Two electrons on a ring with a lattice of two wells

Two electrons (ħ = m = 1) move in the continuum on a ring of circumference 4, with −2 ≤ x ≤ 2, in the potential v(x) = −2 cos(πx). They have the softened Coulomb repulsion w(r) = 0.5/√(r² + 0.0625) along the chord r = (4/π)|sin(πΔx/4)|. E is the lowest singlet without flux. What does a flux Φ of half a quantum do?

Bounds, including those on w and one-electron levels, are rounded outwards (lower ones down, upper ones up). Gaps come from the printed numbers.

The lowest one-electron levels are:
Φ | orbital | free wavenumber | energy to first order in v | certified at least
0 | 1 | 0 | 0 + 0 | −0.380
0 | 2, 3 | ±(1/2)π | 1.234 + 0 ± 1.000 | 0.142, 2.121
½ | 1, 2 | ±(1/4)π | 0.308 + 0 ± 0 | −0.167, −0.167
Dropping w gives E ≥ −2 × 0.380 = −0.760, and w ≥ w(4/π) ≥ 0.385 raises that to −0.375.

A preliminary trial state gives E ≤ −0.09. Bazley's inequality w ≥ P[P(w + c)⁻¹P]⁻¹P − c holds for any projection P and shift c > 0. If P keeps the orbital products with energy under the cutoff −0.09 + c, all others stay at or above −0.09, and a finite matrix gives the bound. For the orbitals (1,1) alone, ⟨w⟩ ≈ 0.785 would become 1/1.0774 − 0.3 ≈ 0.628 at c = 0.3. The cutoff 0.21 keeps (1,1) and (1,2), where 1/(w + 0.3) ≈ [[1.077, 0], [0, 0.759]]. From unrounded entries and orbital energies, H becomes [[−0.132, 0], [0, 0.781]], which gives −0.132. The final trial state's main configurations in the first eight orbitals have these uncertified weights.
orbitals | energy | in that matrix's lowest state | in the final trial state
(1,1) | −2 × 0.380 = −0.760 | 1.0000 | 0.9164
(2,2) | 2 × 0.142 = 0.284 | left out | 0.0826
(3,3) | 2 × 2.121 = 4.242 | left out | 0.0008
all others | – | under 0.0005 | 0.0002

Rayleigh–Ritz gives upper bounds, and gaps are relative to w's effect, 0.665.
c | cutoff | states | lower | upper | gap | time
0.3 | 0.21 | 2 | −0.14 | 0.03 | 26% | 30 ms
3 | 2.91 | 5 | −0.101 | −0.089 | 1.8% | 30 ms
10 | 9.91 | 13 | −0.0958 | −0.0943 | 0.23% | 20 ms
30 | 29.91 | 38 | −0.095297 | −0.095200 | 0.015% | 20 ms
At the fixed cutoff 9.91, c = 0.5 gives −0.10409, c = 5 gives −0.09688, c = 10 gives −0.09576 and c = 11 gives only the omitted states' 9.91 − 11 = −1.09. Altogether −0.095297 ≤ E ≤ −0.095200.

The same method encloses the other states.
state | bound without w | main orbitals and weight | lower | upper | minus E
lowest triplet at Φ = 0 | −0.238 | (1,2), over 99% | 0.195400 | 0.195411 | [0.290600, 0.290708]
lowest singlet at Φ = ½ | −0.334 | degenerate | 0.130148 | 0.130161 | [0.225348, 0.225458]
lowest triplet at Φ = ½ | −0.334 | degenerate | 0.105797 | 0.105814 | [0.200997, 0.201111]
The flux raises the ground state by between 0.200997 and 0.201111. The ground state is a singlet at Φ = 0 and a triplet at Φ = ½.

Other repulsions give:
w | ground state at Φ = 0 | at Φ = ½ | shift
0.05/√(r² + 0.0625) | singlet [−0.68266, −0.68265] | triplet [−0.28941, −0.28940] | [0.39324, 0.39326]
0.125/√(r² + 0.0625) | singlet [−0.57227, −0.57224] | triplet [−0.22333, −0.22332] | [0.34891, 0.34895]
0.25/√(r² + 0.0625) | singlet [−0.40090, −0.40084] | triplet [−0.11340, −0.11339] | [0.28744, 0.28751]
0.75/√(r² + 0.0625) | singlet [0.17735, 0.17748] | triplet [0.32417, 0.32419] | [0.14669, 0.14684]